Whole electrons as constraints: CF²⁺ as its bond stretches, (7e, 7o)

The bond length is set to r = 1.12, 2.2, 2.8 and 3.6 Å. At each point H is the Coulomb Hamiltonian of 7 electrons in the 7 active orbitals of a ²B₁ CASSCF/cc-pVTZ solution, with 3 inner orbitals (3 a₁) kept full. The orbitals are instead those of ²A₁ at 1.12 Å. This finite model is defined by its integrals in double precision, and its lower bounds say nothing about the continuum.

The active orbitals are rotated to diagonalize their Löwdin population on one side of the bond, A (C), assigned to A if that exceeds ½, and made natural within each side. At 3.6 Å, A has orbitals 1, 2, 3 and 4 of these (C2v labels):
1 (a₁): C 2sσ
2 (a₁): C 2pσ
3 (b₂): C 2pπ
4 (b₁): C 2pπ
5 (b₂): F 2pπ
6 (a₁): F 2pσ
7 (b₁): F 2pπ

E(r) is H's lowest doublet eigenvalue, in millihartree (mEh) from −136.126 hartree, and the stretching energy is E(3.6 Å) − E(1.12 Å). Do the density-matrix lower bounds share out fractions of an electron, and what does it buy to forbid that?

Energy bounds are rounded outwards (lower ones down, upper ones up). The gaps and percentages that follow come from the printed numbers.

⟨H⟩ is linear in the one- and two-electron density matrices (the moments), so its minimum under conditions that every state obeys is a lower bound, here certified in interval arithmetic. The minimizing moments are called the optimum. With annihilators a, occupations n = a†a and their total N, ⟨B†B⟩ ≥ 0 for any linear combination B of monomials aa (D), a†a† (Q) or a†a (G). For aaa (T1) or a†aa (T2), the three-electron terms cancel in ⟨B†B + BB†⟩ ≥ 0. With S_z = S = 1/2, the sum rules are ⟨X(N↑ − 4)⟩ = ⟨X(N↓ − 3)⟩ = ⟨XS₊⟩ = 0 for X = 1 or a†a.

A count K, meaning a sum of occupations with integer coefficients, has integer eigenvalues, so ⟨(K − j)(K − j − 1)⟩ ≥ 0 for every whole j. This cut is linear in the moments. It says that if ⟨K⟩ has the fractional part f, then K's variance is at least f(1 − f), where G only asks for 0.

Full CI gives a numerically exact trial state Ψ, and a stretching energy of 112.188 mEh. Each lower bound below is followed by its gap to the trial energy, as a share of that. N_A counts the active electrons on A, and is listed by its mean and variance (rounded and uncertified). A ! marks a variance that no state could have.
r | E ≤ | N_A in Ψ | E ≥ by DQG | its N_A | E ≥ by DQG+T1+T2 | its N_A
1.12 Å | 0.250 | 2.883, 0.744 | −7.17 (6.6%) | 2.889, 0.725 | −0.303 (0.49%) | 2.884, 0.740
2.2 Å | 151.19 | 2.721, 0.216 | 116.0 (31%) | 2.667, 0.143 ! | 144.65 (5.8%) | 2.699, 0.161 !
2.8 Å | 145.316 | 2.973, 0.028 | 105.9 (35%) | 2.769, 0.014 ! | 122.0 (21%) | 2.787, 0.011 !
3.6 Å | 112.438 | 2.999, 0.001 | 71.2 (37%) | 2.784, 0.002 ! | 86.1 (23%) | 2.801, 0.001 !
So at 3.6 Å, DQG and DQG+T1+T2 share the charge between the sides as no state or mixture of states could.

At 3.6 Å, Ψ has the leading weights |2100211⟩ 0.9520, |0102211⟩ 0.0236, |0120211⟩ 0.0236, |2000221⟩ 0.0007 (digits are occupations), and the mean occupations 1.91, 1.00, 0.05, 0.05, 2.00, 1.00, 1.00. The DQG optimum has 1.81, 0.54, 0.22, 0.22, 1.96, 1.16, 1.10. A search over coefficients 0 and ±1 now adds, at first one at a time, cuts that are violated by over 0.001 (n with no arrow counts both spins). Each line describes the optimum under the cuts above it, only the first few are shown, and a sum marked ≈ was taken before rounding. From DQG, each line's cut is the best of up to six tried, except an opening one for N_A.

From DQG, where E ≥ 71.2:
K = N_A = n₁ + n₂ + n₃ + n₄ has the mean 1.805 + 0.537 + 0.221 + 0.221 ≈ 2.784 and, from its terms' variances and covariances, the variance 0.345 + 0.281 + 0.236 + 0.236 + 2(−0.101 − 0.132 − 0.133 − 0.081 − 0.081 − 0.019) ≈ 0.002, below 0.784×0.216 = 0.169 (in Ψ, 2.999 and 0.001). Imposing ⟨(K − 2)(K − 3)⟩ ≥ 0 gives E ≥ 100.82, with 72% of the gap closed.
K = n₁↑ + n₂↓ + n₃↓ + n₄↓ + n₅↓ + n₆↓ + n₇↓ − n₁↓ − n₂↑ − n₃↑ − n₄↑ has the mean 1.601 and the variance 0.159, below 0.601×0.399 = 0.240 (in Ψ, 1.667 and 0.222). Imposing ⟨(K − 1)(K − 2)⟩ ≥ 0 gives E ≥ 101.13, with 73% of the gap closed so far.

From DQG+T1+T2, where E ≥ 86.1:
K = N_A = n₁ + n₂ + n₃ + n₄ has the mean 2.801 and the variance 0.001, below 0.801×0.199 = 0.159 (in Ψ, 2.999 and 0.001). Imposing ⟨(K − 2)(K − 3)⟩ ≥ 0 gives E ≥ 111.371, with 96% of the gap closed.
K = n₆ + n₇ has the mean 2.0299 and the variance 0.0275, below 0.0299×0.9701 = 0.0290 (in Ψ, 2.0007 and 0.0008). Imposing ⟨(K − 2)(K − 3)⟩ ≥ 0 gains next to nothing.

At 2.2 Å, the orbitals are 1 [C 2sσ, a₁], 2 [C 2pσ, a₁], 3 [C 2pπ, b₂], 4 [C 2pπ, b₁], 5 [F 2pπ, b₂], 6 [F 2pσ, a₁] and 7 [F 2pπ, b₁], with the first 4 on A. Ψ has the leading weights |2100211⟩ 0.590, |2000221⟩ 0.266, |2010121⟩ 0.080, |0102211⟩ 0.016, and the mean occupations 1.90, 0.65, 0.12, 0.06, 1.91, 1.37, 1.00. The DQG optimum has 1.81, 0.50, 0.17, 0.18, 1.78, 1.46, 1.09.

From DQG, where E ≥ 116.0:
K = N_A = n₁ + n₂ + n₃ + n₄ has the mean 1.809 + 0.504 + 0.171 + 0.184 ≈ 2.667 and, from its terms' variances and covariances, the variance 0.332 + 0.288 + 0.205 + 0.223 + 2(−0.078 − 0.126 − 0.176 − 0.043 − 0.029 − 0.001) ≈ 0.143, below 0.667×0.333 = 0.222 (in Ψ, 2.721 and 0.216). Imposing ⟨(K − 2)(K − 3)⟩ ≥ 0 gives E ≥ 123.6, with 22% of the gap closed.
K = n₁ + n₂↑ + n₃ + n₄ has the mean 2.411 and the variance 0.197, below 0.411×0.589 = 0.242 (in Ψ, 2.320 and 0.231). Imposing ⟨(K − 2)(K − 3)⟩ ≥ 0 gives E ≥ 125.2, with 26% of the gap closed so far.
K = n₁ + n₂↓ + n₃ + n₄ has the mean 2.507 and the variance 0.221, below 0.507×0.493 = 0.250 (in Ψ, 2.477 and 0.262). Imposing ⟨(K − 2)(K − 3)⟩ ≥ 0 gives E ≥ 125.8, with 28% of the gap closed so far.
K = n₁ + n₂ + n₃↑ + n₄ has the mean 2.638 and the variance 0.218, below 0.638×0.362 = 0.231 (in Ψ, 2.649 and 0.248). Imposing ⟨(K − 2)(K − 3)⟩ ≥ 0 gives E ≥ 126.0, with 28% of the gap closed so far.
K = n₁↓ + n₂↑ + n₃↓ + n₄↑ has the mean 1.342 and the variance 0.200, below 0.342×0.658 = 0.225 (in Ψ, 1.293 and 0.214). Imposing ⟨(K − 1)(K − 2)⟩ ≥ 0 gives E ≥ 126.2, with 29% of the gap closed so far.

From DQG+T1+T2, where E ≥ 144.65:
K = N_A = n₁ + n₂ + n₃ + n₄ has the mean 2.699 and the variance 0.161, below 0.699×0.301 = 0.210 (in Ψ, 2.721 and 0.216). Imposing ⟨(K − 2)(K − 3)⟩ ≥ 0 gives E ≥ 147.28, with 40% of the gap closed.
K = n₅ + n₆↓ + n₇ has the mean 3.4787 and the variance 0.2421, below 0.4787×0.5213 = 0.2495 (in Ψ, 3.4859 and 0.2538). Imposing ⟨(K − 3)(K − 4)⟩ ≥ 0 gives E ≥ 147.54, with 44% of the gap closed so far.

The lower bounds after up to 76 such cuts each (at most 12 a round), with the share of each gap that the cut for N_A alone closes, and that all of them close (– if the search found none violated by over 0.001, or there was no gap):
r | DQG and cuts | N_A alone | all cuts | DQG+T1+T2 and cuts | N_A alone | all cuts
1.12 Å | −7.17 (6.6%) | – | – | −0.303 (0.49%) | – | –
2.2 Å | 126.6 (22%) | 22% (E ≥ 123.6) | 30% | 147.54 (3.3%) | 40% (E ≥ 147.28) | 44%
2.8 Å | 132.14 (12%) | 64% (E ≥ 131.20) | 67% | 143.686 (1.5%) | 93% (E ≥ 143.618) | 93%
3.6 Å | 101.61 (9.7%) | 72% (E ≥ 100.82) | 74% | 111.376 (0.95%) | 96% (E ≥ 111.371) | 96%

At 3.6 Å, DQG with cuts (27 s, the whole search included) is tighter than DQG+T1+T2 without (5.3 s). In this orbital space the stretching energy is at least 71.2 − 0.250 = 70.95 mEh by DQG, and at least 111.376 − 0.250 = 111.126 by DQG+T1+T2 and cuts.